Ising ring of four spins with a uniform cavity mode

With Pauli matrices X, Y, Z, and no cut-off on the quanta, whose energy is the unit,
H = h + a†a + gV(a + a†), g = 0.4,
h = X₁ + X₂ + X₃ + X₄ + Z₁Z₂ + Z₁Z₄ + Z₂Z₃ + Z₃Z₄,
V = Z₁ + Z₂ + Z₃ + Z₄.
Enclose the lowest energy E.

Bounds are rounded outwards (lower ones down, upper ones up). Gaps come from the printed numbers.

h has the lowest level −5.2263. With |A|² = A†A, dropping |a + gV|² leaves h − 0.16V² ≥ −5.450, where
V² = 4 + 2(Z₁Z₂ + Z₁Z₃ + Z₁Z₄ + Z₂Z₃ + Z₂Z₄ + Z₃Z₄).
The bound ignores the commutators
C = [h, V] = −2i(Y₁ + Y₂ + Y₃ + Y₄),
D = [V, C] = −4(X₁ + X₂ + X₃ + X₄),
C†C = 16 + 8(Y₁Y₂ + Y₁Y₃ + Y₁Y₄ + Y₂Y₃ + Y₂Y₄ + Y₃Y₄).

Eigenstates have ⟨[H, Va]⟩ = ⟨(C − V)a − gV²⟩ = 0. Adding cg times this and its adjoint turns the square into |a + g(1 − c)V − gcC|², and leaves h − g²[(1 + c²)V² − c(1 − c)D + c²C†C]. Its lowest level, a lower bound on E for any c, is at least −5.370 at c = 0.05, −5.320 at 0.1, −5.299 at 0.15, −5.308 at 0.2 and −5.347 at 0.25 (near the best of eleven values tried, 10 ms in all). For c = 0.15 the operator is
h − 0.1636V² + 0.0204D − 0.0036C†C = −0.712 + 0.9184(X₁ + X₂ + X₃ + X₄) − 0.0288(Y₁Y₂ + Y₁Y₃ + Y₁Y₄ + Y₂Y₃ + Y₂Y₄ + Y₃Y₄) + 0.6728(Z₁Z₂ + Z₁Z₄ + Z₂Z₃ + Z₃Z₄) − 0.3272(Z₁Z₃ + Z₂Z₄).

The adiabatic bound works with the coordinate q = (a + a†)/2 instead. The zero-point energy of an oscillator of frequency κ gives a†a ≥ (1 − κ²)q² − (1 − κ)/2, and what is left can be minimized at each q. The lowest level of h + 0.8qV is concave in q, so it lies above its chords, and its slope is at most 3.2 in size. At q = 0, ±0.25, …, ±2 it is at least −5.227, −5.238, −5.271, −5.329, −5.415, −5.536, −5.696, −5.904, −6.164. With κ = 0.7 the worst piece is −5.227 − 0.044q + 0.51q² − 0.15, at q ≈ 0.043, so E ≥ −5.378. A finer and wider grid gives −5.317 at κ = 0.82, and a coherent state at q = 0 gives E ≤ −5.226.

Ritz gives −5.2621 with 1 quantum, −5.26497 with 2 and −5.2652789 with 4. From below, E ≥ x if every 16×16 pivot Fₙ = h + n − x − (n + 1)g²VFₙ₊₁⁻¹V is positive, where a completed square shows Fₙ ≥ n/2 for large n. With that and Ritz at 21 quanta, E is in [−5.2652820, −5.2652819] (50 ms). Relative to the shift from h's level (≈ 0.0390) the gaps are 474% (square), 86% (commutator) and 133% (adiabatic).

uncertified means | h | V² | D | C†C
lowest level at c = 0 | −5.19 | 1.64 | 11.81 | 21.24
at c = 0.15 | −5.22 | 1.41 | 11.11 | 21.92
Ritz state, with ⟨a†a⟩ ≈ 0.010 | −5.19 | 1.30 | 10.67 | 23.01

As g varies, with the lower bounds on the left:
g | square | commutator (c) | adiabatic (κ) | E | coherent state
0.1 | −5.239 | −5.231 (0.15) | −5.232 (0.99) | [−5.229, −5.228] | −5.226
0.2 | −5.276 | −5.243 (0.15) | −5.247 (0.96) | [−5.236, −5.235] | −5.226
0.3 | −5.343 | −5.265 (0.15) | −5.277 (0.9) | [−5.248, −5.247] | −5.226
0.4 | −5.450 | −5.299 (0.15) | −5.317 (0.82) | [−5.266, −5.265] | −5.226
0.6 | −5.888 | −5.429 (0.2) | −5.452 (0.55) | [−5.333, −5.332] | −5.226
0.8 | −7.619 | −7.152 (0.1) | −7.383 (0.05) | [−6.929, −6.928] | −6.883